Weighted cluster bounds for the site-dependent Hubbard model on the Cairo pentagonal lattice at n = 1

Spin-½ electrons move on an infinite two-dimensional lattice with sites A, B, C, D, E and F in each cell. Each cell's bonds, with the far end's cell offset in brackets, are of two types:
  α: A–C, A–E, B–D, B–E, B–F(1,0), D–A(1,0), B–C(0,1), F–A(0,1)
  β: C–D, E–F
Coordination numbers are 4 for A and B, and 3 for C, D, E and F.

  H = −Σ_bonds t T_ij + Σ_sites U d_i,

with T_ij = Σ_σ (c†_iσ c_jσ + h.c.), n_i = n_i↑ + n_i↓ and d_i = n_i↑ n_i↓. Here t = 1; U = 4 on A and B; U = −2 on C, D, E and F. There is n = 1 electron per site, and e is the ground-state energy per site. How well do clusters of 2 to 8 sites, and stars, bound e from below?

Bounds are rounded outwards (lower ones down, upper ones up), and levels are rounded down unless marked “about”. Unless stated otherwise, gaps and percentages come from the printed numbers.

Single bonds. Sharing each site's terms equally among its bonds writes H − μ Σ n_i, with μ = −3.2, as a sum of two-site operators h.
  α, 8 per cell (1 = A, 2 = C): h = −T_12 + d_1 − (2/3) d_2 + 0.8 n_1 + (16/15) n_2. Its covalent and two ionic singlets form [[28/15, −√2, −√2], [−√2, 2.6, 0], [−√2, 0, 22/15]]. With N = 0 to 4 electrons the lowest levels are 0, 14/15 − (1/15)√229 ≥ −0.0756, −0.1245, 89/30 − 0.1√149 ≥ 1.7460 and 61/15.
  β, 2 per cell (1 = C, 2 = D): h = −T_12 − (2/3)(d_1 + d_2) + (16/15)(n_1 + n_2). Its covalent and even ionic singlets form [[32/15, −2], [−2, 22/15]]. The levels are 0, 1/15, 1.8 − (1/3)√37 ≥ −0.2276, 23/15 and 44/15.
A cell has ⟨Σ n_i⟩ = 6, so e ≥ [8 × (−0.1245) + 2 × (−0.2276) − 3.2 × 6]/6 ≥ −3.4419.

Stars. Give each site its own terms, with μ = −0.8, and half of each of its bonds. Its neighbours then enter through a single orbital 2, with hopping ½√(Σt²).
  A and B: Σt² = 4 × 1², so h = −T_12 + 4 d_1 + 0.8 n_1, with lowest levels 0, 0.4 − 0.2√29 ≥ −0.6771, −1.1841, 0.6 and 5.6 for N = 0 to 4.
  C, D, E and F: Σt² = 3 × 1², so h = −√0.75 T_12 − 2 d_1 + 0.8 n_1, with lowest levels 0, 0.4 − 0.1√91 ≥ −0.5540, −1.5222, 0.2 − 0.1√111 ≥ −0.8536 and −0.4 for N = 0 to 4.
So e ≥ [2 × (−1.1841) + 4 × (−1.5222) − 0.8 × 6]/6 = −2.2095.

Upper bounds come from trial states. Uncorrelated sites, filled at random so as to minimize just the on-site terms, have energy −1. A BCS state (on-site pair amplitudes up to 0.21) gives e ≤ −1.8468. Separate strips holding 9/10 of the bonds, in matrix-product states of bond dimension 50, give e ≤ −1.7498. A gap is the distance from a lower bound to −1.8468, relative to the energy −1 + 1.8468 = 0.8468 gained over the uncorrelated sites.

Anderson's clusters. Averaging a ground state over the lattice's symmetries keeps its energy and gives equivalent terms equal means. The equivalent sites are A ~ B and C ~ D ~ E ~ F. So if a cluster operator h has the same total coefficient, for each type of term, as one cell of H − μ Σ n_i, then 6e − 6μ = ⟨h⟩, which is at least the lowest level λ of h over all sectors of particle number and Sᶻ. Each bound has its own best μ, and a cluster's means refer to a mixture of the lowest states of h with the right density. The table gives the lower bound on e when each total is shared equally, and when the shares are optimized. Sites are named by position, so B10 is site B of cell (1,0).
row | sites | shape | bonds | largest sector | equal weights | optimized | gap | seconds
(a) | A00 C00 D00 | path | 1α 1β | 9 | −3.0715 | −2.8965 | 124% | <0.1
(b) | A00 C00 D00 E00 | path | 2α 1β | 36 | −2.6331 | −2.5615 | 84% | 0.1
(c) | A00 B00 E00 F00 | star | 2α 1β | 36 | −2.5912 | −2.4525 | 72% | 0.1
(d) | A00 B00 C00 D00 E00 | 5-ring | 4α 1β | 100 | −2.2991 | −2.2400 | 46% | 0.1
(e) | A00 B00 C00 D00 A10 | tree | 3α 1β | 100 | −2.6209 | −2.4525 | 72% | 0.2
(f) | A00 B00 C00 D00 E00 F00 | 5-ring, one dangling site | 4α 2β | 400 | −2.3714 | −2.1996 | 42% | 0.5
(g) | B00 A01 B01 C01 D01 A11 | tree | 4α 1β | 400 | −2.4474 | −2.4474 | 71% | 0.1
(h) | A00 B00 C00 D00 E00 F00 C01 | 5-ring, two dangling sites | 5α 2β | 1225 | −2.2703 | −2.1730 | 39% | 2
(i) | A00 B00 D00 E00 F00 C01 F10 | tree | 5α 1β | 1225 | −2.3677 | −2.1029 | 30% | 2
(j) | B00 D00 A10 B10 E10 F10 A11 C11 | two 5-rings | 8α 1β | 4900 | −2.2613 | −2.1815 | 40% | 4
(k) | B00 C00 D00 A10 B10 E10 F10 A11 | 5-ring, three dangling sites | 6α 2β | 4900 | −2.3595 | −2.1906 | 41% | 10
With equal weights (e), (f), (g), (i) and (k) each lose to some smaller cluster. Optimized, (d) with 5 sites beats every equal-weight row. At equal size, optimized (i) beats (h) despite having fewer bonds.

Number the sites as listed, from 1. Row (a) has bonds α 12, β 23. Its optimized weights, at μ = −1.56, round to
  h = −8 T_12 − 2 T_23 + 8 d_1 − 7.88 d_2 − 0.12 d_3 + 3.12 n_1 + 6.72 n_2 − 0.48 n_3.
With 0, 1, 2, … electrons the lowest levels are about 0.00, −3.78, −8.012, −8.019, −8.025, 3.61, 18.72. The proved minimum gives e ≥ [−8.0252 − 1.56 × 6]/6 ≥ −2.8976. A separate certificate, not shown, has less rounded coefficients, and its own minimum over all particle numbers gives −2.8965.

Row (d) has bonds α 13 15 24 25, β 34. Its optimized weights, at μ = −1.38, round to
  h = −4.53(T_13 + T_24)/2 − 3.47(T_15 + T_25)/2 − 2 T_34 + 8(d_1 + d_2)/2 − 6.46(d_3 + d_4)/2 − 1.54 d_5 + 2.76(n_1 + n_2)/2 + 3.72(n_3 + n_4)/2 + 1.8 n_5.
The levels are about 0.00, −2.37, −5.09, −5.166, −5.158, −5.09, −5.158, −1.03, 3.33, 9.76, 16.56. The proved minimum gives e ≥ [−5.1663 − 1.38 × 6]/6 ≥ −2.2411. A separate certificate with less rounded coefficients gives −2.2400.

Row (f) has bonds α 13 15 24 25, β 34 56. Its optimized weights, at μ = −1.16, round to
  h = −3.37(T_13 + T_24)/2 − 4.63(T_15 + T_25)/2 − 1.18 T_34 − 0.82 T_56 + 8(d_1 + d_2)/2 − 3.07(d_3 + d_4)/2 − 5.1 d_5 + 0.17 d_6 + 2.32(n_1 + n_2)/2 + 2.05(n_3 + n_4)/2 + 3.01 n_5 − 0.42 n_6.
The levels are about 0.00, −2.31, −4.86, −5.49, −6.233, −6.237, −6.233, −6.240, −6.240, −2.94, 0.99, 7.19, 13.92. The proved minimum gives e ≥ [−6.2405 − 1.16 × 6]/6 ≥ −2.2001. A separate certificate with less rounded coefficients gives −2.1996.

Row (i) has bonds α 14 23 24 26 27, β 45. In its certificate, at μ = −0.62, h is the sum over rows of the coefficient times the average of the operators.
operators | equal share | mean at equal shares (uncertified) | optimized coefficient, rounded
T_ij on α bonds, total −8:
  T_14 | 1/5 | 0.92 | −1.15
  T_23, T_26, T_27 | 3/5 | 0.99 | −4.17
  T_24 | 1/5 | 0.55 | −2.68
d_i on A and B, total 8:
  d_1 | 1/2 | 0.01 | 0.75
  d_2 | 1/2 | 0.07 | 7.25
d_i on C, D, E and F, total −8:
  d_3, d_6, d_7 | 3/5 | 0.69 | 0
  d_4 | 1/5 | 0.34 | −6.5
  d_5 | 1/5 | 0.14 | −1.5
n_i on A and B, total 1.24:
  n_1 | 1/2 | 0.19 | 0.19
  n_2 | 1/2 | 0.60 | 1.05
n_i on C, D, E and F, total 2.48:
  n_3, n_6, n_7 | 3/5 | 1.57 | 0
  n_4 | 1/5 | 1.12 | 2.45
  n_5 | 1/5 | 0.66 | 0.03
The terms that leave no choice add −2 T_45.
The levels are about 0.00, −2.93, −6.43, −7.71, −8.899, −8.899, −8.899, −8.899, −8.899, −8.898, −8.891, −7.94, −6.67, −2.03, 7.44. The proved minimum gives e ≥ [−8.8994 − 0.62 × 6]/6 ≥ −2.1033. A separate certificate with less rounded coefficients gives −2.1029. Equal weights let ⟨n_3⟩ exceed ⟨n_5⟩ by 0.91, and the optimum brings both to about 1.21.

Reweighting (i) gains 0.2648, or 51% of its gap at equal weights. By the unrounded bounds of separate runs, reweighting only d_i gives 63% of that gain, only n_i gives 55% and only T_ij gives 12%. Reweighting all but d_i gives 66%, all but n_i gives 80% and all but T_ij gives 83%.

The gap 0.2561 of (i) splits among the terms of H by the difference of their uncertified means:
term | coefficient per site | mean in the bound | in the best trial state | part of the gap
T_ij on α bonds | −4/3 | 0.8794 | 0.7487 | 0.1743
T_ij on β bonds | −1/3 | 1.2686 | 0.9492 | 0.1065
d_i on A and B | 4/3 | 0.0497 | 0.0522 | 0.0033
d_i on C, D, E and F | −4/3 | 0.4302 | 0.4513 | −0.0281
These approximate parts add up to 0.2560.

Result: −2.1029 ≤ e ≤ −1.8468, a gap of 30%. The lower bound comes from the separate certificate for row (i).